Sturmian bounds for LiH₂⁴⁺ as a bent triatomic

Nuclei 1–3, of charges 1, 3, 1, are fixed in the xy plane with R₁₂ = 2, R₂₃ = 3 and an angle of 45° at 2, which the x axis bisects. An electron in ℝ³, at distances r₁, r₂, r₃ from them, has H = −½Δ − 1/r₁ − 3/r₂ − 1/r₃ in atomic units. We enclose its ground energy E.

Bounds are rounded outwards (lower ones down, upper ones up), and the ratios Mv/v up for E's lower bound and down for its upper one. Gaps and percentages of −E come from the printed bounds.

The point group is Cs, and no two sites are equivalent. The table gives the distances Rᵢⱼ, the potential of the other charges Zⱼ, and ⟨H⟩ (rounded up) in each nucleus's own 1s orbital. Distances, overlaps and matrices are shown rounded, but used unrounded.
site | to 1 | to 2 | to 3 | Σ Zⱼ/Rᵢⱼ | 1s energy
1 | 0 | 2 | 2.12 | 1.97 | −2.36
2 | 2 | 0 | 3 | 0.833 | −5.33
3 | 2.12 | 3 | 0 | 1.47 | −1.93
Site 2 gives E ≤ −5.33, and merging all 5 units of charge gives E ≥ −12.5.

In the inner product of −½Δ + k²/2, k/rᵢ = Σₙ Pᵢₙ/n, where Pᵢₙ projects on the n² Sturmians of shell n about site i (hydrogen orbitals, all with exponent k). So H ≥ −k²/2 exactly when K = Σ ZᵢPᵢₙ/n is at most k (Birman–Schwinger). Past shell N, replacing 1/n by 1/(N+1) raises K and gives a lower bound on E, while replacing it by 0 gives an upper bound. As Σₙ Pᵢₙ = 1, either leaves a finite matrix.

For N = 1, K ≤ 2.5 + ½Σ ZᵢPᵢ₁, and that sum's nonzero eigenvalues are those of Mᵢⱼ = S(Rᵢⱼ)Zⱼ, with the overlap S(R) = (1+kR)e^(−kR). For a positive v, the top one lies between the least and greatest (Mv)ᵢ/vᵢ (Collatz–Wielandt). At k = 4.1, S(2) = 0.0025, S(2.12) = 0.0016 and the rest are under 0.0005. With v = 1 the greatest ratio is 3.003. So K ≤ 2.5 + 3.003/2 ≤ 4.1, and E ≥ −8.405.
For the upper bound, K ≥ Σ ZᵢPᵢ₁. At k = 2.95, S(2) = 0.019, S(2.12) = 0.014 and S(3) = 0.0014. With v = 1 on {2} alone the least ratio is 3.000. So K reaches 3.000 ≥ 2.95, and E ≤ −4.35125.

More shells, with k tuned, give these bounds in interval arithmetic. Only functions invariant under Cs are needed, as the ground state is positive.
N | functions | tail 5/(N+1) | lower | upper | gap/(−E) | time
1 | 3 | 5/2 | −8.01 | −4.50 | 66% | 30 ms
2 | 12 | 5/3 | −6.73 | −4.51 | 42% | 20 ms
3 | 30 | 5/4 | −6.14 | −4.59 | 29% | 20 ms
4 | 60 | 1 | −5.83 | −4.75 | 20% | 40 ms
6 | 168 | 5/7 | −5.55 | −5.03 | 9.8% | 90 ms
8 | 360 | 5/9 | −5.45 | −5.17 | 5.3% | 0.3 s
12 | 1092 | 5/13 | −5.38 | −5.27 | 2.1% | 1.6 s
14 | 1680 | 1/3 | −5.367 | −5.292 | 1.4% | 4.3 s
From N = 8 to 14 the gap falls like N^−2.4. At N = 14 the printed upper bound still doesn't beat site 2's single orbital, −5.33. An uncertified Ritz calculation in 174 Gaussians gives −5.337.

A cut only misprices the weight beyond it. Here, uncertified, are the N = 14 trial state's weights ⟨Pᵢₙ⟩ in percent, the Gaussians' ⟨1/rᵢ⟩ = −∂E/∂Zᵢ, and the same derivative of the N = 2 lower bound.
site | n=1 | 2 | 3 | 4 | 5 | 6 | 7 | 8 | 9 | n>9 | ⟨1/rᵢ⟩ | at N=2
1 | 0.1 | 0.8 | 6.0 | 18.1 | 21.1 | 11.5 | 8.8 | 5.7 | 4.6 | 23.3 | 0.506 | 1.22
2 | 98.9 | 1.1 | <0.1 | <0.1 | <0.1 | <0.1 | <0.1 | <0.1 | <0.1 | <0.1 | 2.99 | 3.66
3 | <0.1 | <0.1 | 0.2 | 1.5 | 6.7 | 14.8 | 15.4 | 9.7 | 8.3 | 43.4 | 0.335 | 1.22
So ⟨−½Δ⟩ ≈ −5.337 + 0.506 + 3×2.99 + 0.335 ≈ 4.5. Cutting only some sites from 8 shells to 2 drops the lower bound from −5.446 to −6.109 for {3} (13% of −E), −5.984 for {1} (10%) and −5.446 for {2} (the same to these digits).

Changing the charge of {3}, at N = 8:
charge | E
0.25 | [−5.15, −4.99]
0.5 | [−5.25, −5.05]
0.75 | [−5.35, −5.11]
1 | [−5.45, −5.17]
1.25 | [−5.55, −5.23]
1.5 | [−5.65, −5.29]
E is concave in it, with slope −⟨1/r₃⟩. So the chords from 1 to 0.25 and 1.5 prove 0.026 ≤ ⟨1/r₃⟩ ≤ 0.960.